Is the CCSD density matrix that of any state? BeF⁻ at 2.4 Å, (8e, 7o)

The bond is stretched from 1.44 to 2.4 Å. H is the Coulomb Hamiltonian of 8 electrons in the 7 natural orbitals of a ¹A₁ CASSCF/cc-pVDZ solution, with 3 inner orbitals (3 a₁) kept full. This finite model is defined by its integrals in double precision, and its lower bounds say nothing about the continuum.

Orbitals (C2v labels; outer means beyond the valence shells):
1 (a₁): F 2sσ
2 (b₁), 3 (b₂): F 2pπ
4 (a₁): F 2pσ
5 (a₁): partly outer F pσ
6 (b₁), 7 (b₂): outer F pπ

The determinant Φ with occupations |2222000⟩ lies at −114.0072 hartree. E is H's lowest singlet eigenvalue, in millihartree (mEh) from there, and −E will be called the correlation energy. Which positivity conditions do the CCSD moments break, and does that take the CCSD energy below E?

Energy bounds are rounded outwards (lower ones down, upper ones up), and the Hartree–Fock, MP2, CCSD and CCSD(T) energies towards E. The bounds' gaps, and the percentages that follow, come from the printed numbers.

⟨H⟩ is linear in the one- and two-electron density matrices (the moments), so its minimum under conditions that every state obeys is a lower bound, here certified in interval arithmetic. The minimizing moments are called the optimum. With annihilators a, occupations n = a†a and their total N, ⟨B†B⟩ ≥ 0 for any linear combination B of monomials aa (D), a†a† (Q) or a†a (G). For aaa (T1) or a†aa (T2), the three-electron terms cancel in ⟨B†B + BB†⟩ ≥ 0. The moments are spin-invariant, and obey the sum rules ⟨X(N − 8)⟩ = ⟨XS_z⟩ = 0 for X = 1 or a†a.

Full CI (142 ¹A₁ functions) gives a state Ψ with the leading weights |2222000⟩ 0.971, |2121110⟩ 0.0059, |2211101⟩ 0.0059, |2220200⟩ 0.0054, |2112011⟩ 0.0049, |2022020⟩ 0.0029. Ψ proves E ≤ −99.554 and is numerically exact, so a lower bound's gap to that is its own slack. MP2, CCSD (iterated from the CISD amplitudes) and CCSD(T) are floating-point values for the same H, on the restricted Hartree–Fock solution that Φ relaxes to. Its HOMO–LUMO gap is 1.46 hartree. In mEh from Φ, it lies at −0.113, MP2 at −100.072, CCSD at −98.795 and CCSD(T) at −99.190.

The CCSD moments are symmetrized matrix elements between its left (Λ) and right states. They obey the sum rules and give its energy, but since the two states differ, squares need not be positive. Like the optima, they are uncertified. In this selection, n with no arrow counts both spins, and S is an orbital's spin.
rounded mean of | Ψ | CCSD | DQG+T1+T2 | DQG
n₁ | 1.999 | 2.000 | 1.999 | 1.999
n₂, n₃ | 1.982 | 1.983 | 1.982 | 1.982
n₄ | 1.976 | 1.977 | 1.976 | 1.975
n₅ | 0.024 | 0.023 | 0.024 | 0.026
n₆, n₇ | 0.018 | 0.017 | 0.018 | 0.018
a†₅↑a†₅↓a₄↓a₄↑ | −0.074 | −0.074 | −0.074 | −0.079
a†₆↑a†₆↓a₂↓a₂↑ | −0.055 | −0.054 | −0.055 | −0.057
a†₅↑a†₅↓a₂↓a₂↑ | −0.009 | −0.009 | −0.009 | −0.004
S₄·S₅ | −0.008 | −0.008 | −0.008 | −0.008
S₂·S₆ | −0.008 | −0.008 | −0.008 | −0.008

An eigenvalue is the least value of a condition's mean square over B with coefficients of norm 1. For the CCSD moments:
condition | eigenvalue | its operator B
D | −0.00005 | 0.95 a₅↓a₅↑ − 0.21 a₆↓a₆↑ − 0.21 a₇↓a₇↑ + …
Q | −0.00005 | 1.00 a†₄↑a†₄↓ + …
G | −0.00005 | 0.69 a†₄↑a₅↑ − 0.69 a†₄↓a₅↓ + 0.11 a†₂↑a₆↑ − 0.11 a†₂↓a₆↓ + 0.11 a†₃↑a₇↑ + …
T1 | above −10⁻⁵ | –
T2 | −0.00004 | 0.34 n₄↑a₅↑ + 0.29 a†₂↑a₆↑a₄↑ + 0.29 a†₃↑a₇↑a₄↑ − 0.29 n₅↓a₅↑ − 0.27 n₆↑a₅↑ + …

CCSD violates D, for example on orbitals 2, 3 [F 2pπ] and 6, 7 [outer F pπ]. Take B₁ = a₃↑a₂↑ and B₂ = a₇↑a₆↑.
rounded mean of | Ψ | CCSD
B₁†B₁ = n₂↑n₃↑ | 0.983419 | 0.983698
B₂†B₂ = n₆↑n₇↑ | 0.001087 | 0.000913
B₁†B₂ = a†₂↑a†₃↑a₇↑a₆↑ | −0.030825 | −0.030391
In the last column the cross term's size exceeds the Cauchy–Schwarz limit √(0.983698×0.000913) = 0.029969. For B = B₁ + 30B₂, ⟨B†B⟩ = 0.983698 + 900×0.000913 − 60×0.030391 = −0.018062, against 0.112219 in Ψ.

CCSD violates Q, for example on orbitals 2 [F 2pπ], 4 [F 2pσ], 5 [partly outer F pσ] and 6 [outer F pπ]. Take B₁ = a†₅↑a†₆↑ and B₂ = a†₂↑a†₄↑.
rounded mean of | Ψ | CCSD
B₁†B₁ = (1−n₅↑)(1−n₆↑) = 1 − n₅↑ − n₆↑ + n₅↑n₆↑ | 0.980355 | 0.980661
B₂†B₂ = (1−n₂↑)(1−n₄↑) = 1 − n₂↑ − n₄↑ + n₂↑n₄↑ | 0.001248 | 0.001026
B₁†B₂ = a₆↑a₅↑a†₂↑a†₄↑ = a†₂↑a†₄↑a₆↑a₅↑ | −0.032721 | −0.032163
In the last column the cross term's size exceeds the Cauchy–Schwarz limit √(0.980661×0.001026) = 0.031720. For B = B₁ + 28B₂, ⟨B†B⟩ = 0.980661 + 784×0.001026 − 56×0.032163 = −0.016083, against 0.126411 in Ψ.

CCSD violates G, for example on orbitals 2 [F 2pπ], 4 [F 2pσ], 5 [partly outer F pσ] and 6 [outer F pπ]. Take B₁ = a†₆↑a₄↓, B₂ = a†₅↑a₂↓ and B₃ = a†₂↑a₅↓.
rounded mean of | Ψ | CCSD
B₁†B₁ = n₄↓(1−n₆↑) = n₄↓ − n₄↓n₆↑ | 0.98139 | 0.98170
B₂†B₂ = n₂↓(1−n₅↑) = n₂↓ − n₂↓n₅↑ | 0.98129 | 0.98160
B₃†B₃ = (1−n₂↑)n₅↓ = n₅↓ − n₂↑n₅↓ | 0.00216 | 0.00194
B₁†B₂ = a†₄↓a₆↑a†₅↑a₂↓ = −a†₄↓a†₅↑a₆↑a₂↓ | −0.00066 | −0.00067
B₁†B₃ = a†₄↓a₆↑a†₂↑a₅↓ = a†₂↑a†₄↓a₆↑a₅↓ | −0.04363 | −0.04310
B₂†B₃ = a†₂↓a₅↑a†₂↑a₅↓ = −a†₂↑a†₂↓a₅↓a₅↑ | 0.00886 | 0.00890
For B = 4B₁ − B₂ + 86B₃, the last column gives ⟨B†B⟩ = 16×0.98170 + 0.98160 + 7396×0.00194 + 8×0.00067 − 688×0.04310 − 172×0.00890 = −0.14120, against 1.12281 in Ψ.

The lower bounds L are:
conditions | L | gap over −E | seconds
DQ | −591.125 | 494% | 0.05
DQG | −101.546 | 2.0% | 0.08
DQG+T1 | −101.194 | 1.6% | 0.2
DQG+T1+T2 | −99.766 | 0.21% | 0.7
Each comes with an identity ⟨H⟩ − L = a sum of squares, which holds for any moments that obey the sum rules. Split by condition, the certificates found give, in mEh:
certificate | moments | D | Q | G | T1 | T2 | rounding | ⟨H⟩ − L
DQ | Ψ | 176.848 | 314.722 | – | – | – | 0.001 | 491.571
DQ | CCSD | 177.216 | 315.114 | – | – | – | 0.000 | 492.330
DQG | Ψ | 0.073 | 0.260 | 1.658 | – | – | 0.001 | 1.992
DQG | CCSD | 0.027 | 0.249 | 2.475 | – | – | 0.000 | 2.751
DQG+T1 | Ψ | 0.036 | 0.079 | 1.287 | 0.238 | – | 0.000 | 1.640
DQG+T1 | CCSD | −0.011 | 0.104 | 2.127 | 0.179 | – | 0.000 | 2.399
DQG+T1+T2 | Ψ | 0.000 | 0.002 | 0.021 | 0.000 | 0.187 | 0.002 | 0.212
DQG+T1+T2 | CCSD | 0.000 | 0.015 | 0.092 | 0.000 | 0.864 | 0.000 | 0.971

CCSD is at least 0.759 mEh above E (about 0.76% of −E), although no state has its moments. CCSD(T) is at least 0.364 mEh above E (about 0.37% of −E). Only DQG+T1+T2 shows that MP2 is below E, and puts it at least 0.306 mEh below (about 0.31% of −E).